Extended Bose–Hubbard model on the square tube at filling 1/2

Each site of the infinite square tube (four legs, joined by a ring of rungs at every step) holds any number of bosons, n = b†b. A site has 2 leg bonds and 2 rung bonds.
H = −Σ_leg K_ij − ½ Σ_rung K_ij + (3/2) Σ_leg n_i n_j + ¾ Σ_rung n_i n_j + Σ u_i, with K_ij = b_i†b_j + h.c. and u = (5/2)n(n − 1).
Bound e, the lowest energy per site at mean density ⟨n⟩ = 1/2.

Bounds and percentage ranges are rounded outwards (lower ends down, upper ends up). Gaps and other percentages come from the printed numbers.

Anderson's bound writes H as a sum of overlapping cluster Hamiltonians h, each at least its lowest level. Single bonds need no chemical potential here. Each h conserves N = Σ n, so small N can be diagonalized (levels at or near the minimum are rounded down, to certified floors). For the tail of large N, h is bounded by a sum of one-site floors, since ±K_ij ≤ n_i + n_j, and n_i n_j ≥ 0.
A leg bond has h = −K₁₂ + (3/2)n₁n₂ + (1/3)(u₁ + u₂). On |1, 1⟩, |2, 0⟩ (symmetrized) it is [3/2, −2; −2, 5/3]. For N = 0…3 the lowest levels are 0, −1.0001, −0.418, 1.745. For whole n the floor is (5/6)n² − (11/6)n ≥ 0.7n − 26/15 on each end, so h ≥ 0.7N − 52/15, which is at least −0.6667 from N = 4 on.
A rung bond has 1/2 times the h of a leg bond.
So e ≥ −1.0001 − 0.5001 ≥ −1.501.

For the star of bonds around a site, let h be 0.64u − 0.14n at the centre, plus the mean of 0.24u − 0.06n − K + 1.5n n_centre over its 2 leg neighbours, plus the mean of 0.12u − 0.12n − 0.5K + 0.75n n_centre over its 2 rung neighbours. For N = 0…6 the lowest levels are 0, −0.88, −1.036, −1.0383, −0.942, −0.734, −0.425, and none is below −0.017 from there to N = 13. For whole n the floor is 1.6n² − 3.24n ≥ 0.7n − 2.34 on the centre, 0.3n² − 0.83n ≥ 0.7n − 1.89 on each of 2 tips and 0.15n² − 0.46n ≥ 0.7n − 2.24 on each of 2 tips, so h ≥ 0.7N − 10.6, which is at least −0.8 from N = 14 on. The stars add up to H with u replaced by u − 0.32n, so e ≥ 0.16 − 1.0383 ≥ −0.879.

Trial states bound e from above. The best Gutzwiller product of one-site states that was found has probabilities P(0), P(1), … ≈ 0.543, 0.415, 0.041, 0.001, <0.001, … with |⟨b⟩| = 0.67. From its unrounded amplitudes, on-site energy 0.223, neighbours' interaction 0.563 and hopping −1.351 give e ≤ −0.565. Products of clusters of 2 sites, holding 1/2 of the leg bonds, give −0.624. Matrix-product states of bond dimension 2, 4, 8 and 12 give −0.624, −0.683, −0.721 and −0.729.

In the table, a cluster's bonds first have equal weights within a class, each with its share of its ends. Then each u, n, K_ij and n_i n_j gets its own weight. The chemical potential is optimized for every entry. Sectors up to the listed N are certified one by one, on symmetric states, which hold the lowest level by Perron–Frobenius. A double star is a bond and every bond that touches it. 'With all neighbours' adds every adjacent site, and all bonds among them. An asterisk means that the tail's floor is reached, so a higher N could do better. Gaps from the reweighted bounds to −0.729 are relative to T = 1.33, the size of the hopping energy in the matrix-product state.
clusters | sites | N ≤ | states in the largest sector | e ≥ (equal) | e ≥ (reweighted) | gap | seconds
bonds | 2, 2 | 24 | 13 | −1.501 | −1.501 | 58% | 0.2
4-rings | 4, 4 | 8 | 45 | −1.202 | −1.071 | 26% | 0.2
stars | 5 | 16 | 1485 | −0.901 | −0.878 | 11% | 2
two 4-rings on one bond | 6, 6, 6 | 18 | 16852 | −0.972 | −0.882 | 12% | 12
double stars | 8, 8 | 19 | 108966 | −0.863 | −0.823* | 7.1% | 160
bonds with all neighbours | 8, 8 | 15 | 43890 | −0.897* | −0.834* | 7.9% | 19
sections 2 sites long | 8 | 15 | 11286 | −0.972* | −0.972 | 18% | 1

For the double stars, leaving the weights of n, of u or of the bonds unoptimized gives −0.829, −0.834 or −0.857. With all weights free, also making equivalent sites agree on every P(n) up to n = 4 gives −0.818. Thus −0.818 ≤ e ≤ −0.729, and the Gutzwiller bound is too high by 12% to 20% of T.

With the hopping scaled by s, using reweighted stars:
s | e ≥ | Gutzwiller e ≤ | its largest |⟨b⟩|
1/4 | −0.051 | 0.001 | <0.01
1/2 | −0.205 | 0.001 | 0.01
3/4 | −0.531 | −0.235 | 0.66
5/4 | −1.233 | −0.908 | 0.68
3/2 | −1.594 | −1.259 | 0.69
2 | −2.323 | −1.974 | 0.69
As e is concave in s, the true hopping energy at s = 1 is at least (−2.323 + 0.729)/1 = −1.594 and at most (−0.729 + 0.205)/0.5 = −1.048.